A wire network of five cells at flux 1/8 per square

· 1 · ·
2 3 4 5
2 3 · 5

Equal digits mark the unit squares of one cell, and thin wires follow the cells' outlines. With f = 1/8 flux quanta per square, bound the lowest eigenvalue λ of (−i d/ds − a)², where a is the vector potential along a wire and junctions are Kirchhoff. In a superconductor, λ sets the Little–Parks shift of Tc.

Bounds are rounded outwards (lower ones down, upper ones up). Percentages come from the printed bounds.

From the picture's lower left corner, the junctions are at A(1, 2), B(2, 2), C(3, 2), D(2, 1), E(3, 1), F(1, 0). A ring of length P whose flux is δ from an integer costs at least (2πδ/P)². Share out each wire's kinetic energy among rings:

cells enclosed | wires | P | flux | level | share | share×level ≥
1 | AB AB′ | 4 | 1/8 | π²/256 | 2/5 | 0.0154
2 | AF AF′ | 6 | 1/4 | π²/144 | 3/10 | 0.0205
5 | CE CE′ | 6 | 1/4 | π²/144 | 1/2 | 0.0342
1, 3 | AB′ AF BD DF | 8 | 3/8 | 9π²/1024 | 1/10 | 0.0086
2, 3 | AB AF′ BD DF | 8 | 1/2 | π²/64 | 2/5 | 0.0616
4, 5 | BC BD CE′ DE | 8 | 3/8 | 9π²/1024 | 1/2 | 0.0433
1, 3, 4 | AB′ AF BC CE DE DF | 10 | 1/2 | π²/100 | 1/2 | 0.0493

No wire's shares may exceed 1 in all, and each wire collects share×level from every ring through it. The phase θ is for later.

wire | cells beside it | ℓ | θ = 2πf∫x dy | share used | cost per probability
AB | 1, 3 | 1 | 0 | 4/5 | 0.0154 + 0.0616 = 0.0770
AB′ | 1 | 3 | −π/4 | 1 | 0.0154 + 0.0086 + 0.0493 = 0.0733
AF | 2, 3 | 2 | −π/2 | 9/10 | 0.0205 + 0.0086 + 0.0493 = 0.0784
AF′ | 2 | 4 | 0 | 7/10 | 0.0205 + 0.0616 = 0.0821
BC | 4 | 1 | 0 | 1 | 0.0433 + 0.0493 = 0.0926
BD | 3, 4 | 1 | −π/2 | 1 | 0.0086 + 0.0616 + 0.0433 = 0.1135
CE | 4, 5 | 1 | −3π/4 | 1 | 0.0342 + 0.0493 = 0.0835
CE′ | 5 | 5 | −5π/4 | 1 | 0.0342 + 0.0433 = 0.0775
DE | 4 | 1 | 0 | 1 | 0.0433 + 0.0493 = 0.0926
DF | 3 | 2 | −π/2 | 1 | 0.0086 + 0.0616 + 0.0493 = 0.1195

The cheapest wire bounds the whole, so λ ≥ 0.0733, set by AB′. From above, London's trial state has constant modulus. If its phase winds (0, 0, 0, 0, 0) times around the cells, its loop currents 2πj obey Kirchhoff's equations, with lengths as resistances and winding − flux as the source:

4j₁ − j₃ = −1/8
6j₂ − 2j₃ = −1/4
−j₁ − 2j₂ + 6j₃ − j₄ = −1/4
−j₃ + 4j₄ − j₅ = −1/8
−j₄ + 6j₅ = −1/4

Thus j ≈ (−0.05240, −0.06987, −0.08462, −0.06555, −0.05259), and Σj×(right side) ≈ 0.06651. Times 4π², over the total length 21, this gives λ ≤ 0.1251. The windings (0, 0, 1, 0, 0) give the next-lowest value, 0.1968.

Solving on each wire gives an exact count. The levels below k² number Σ⌊kℓ/π⌋ plus the negative pivots of the Hermitian matrix with diagonal Σ cot kℓ and off-diagonals −Σexp(iθ)/sin kℓ.

Here every kℓ is below π, so only the pivots count.

k | pivots, A to F | count
0.3384 | 4.93, 6.00, 4.05, 4.85, 0.254, 0.0082 | 0
0.3385 | 4.93, 6.00, 4.05, 4.85, 0.252, −0.0072 | 1

The count gives 0.114514 ≤ λ ≤ 0.114583. The rings reach 64% of that upper bound, and London's exceeds it by 9.2%.

The three methods at this and other fields:

flux f | rings' bound, best shares | λ | London's bound | windings
1/12 | 0.0370 | 0.0542 to 0.0543 | 0.0556 | (0, 0, 0, 0, 0)
1/8 | 0.0743 | 0.114514 to 0.114583 | 0.126 | (0, 0, 0, 0, 0)
1/6 | 0.0850 | 0.159 to 0.160 | 0.188 | (0, 0, 1, 0, 0)
1/4 | 0.111 | 0.201 to 0.202 | 0.220 | (0, 0, 1, 0, 1)
1/3 | 0.0814 | 0.171 to 0.172 | 0.193 | (0, 1, 1, 0, 1)
5/12 | 0.0419 | 0.123 to 0.124 | 0.174 | (0, 1, 1, 0, 1)
1/2 | 0.0601 | 0.126 to 0.127 | 0.241 | (0, 1, 1, 1, 1)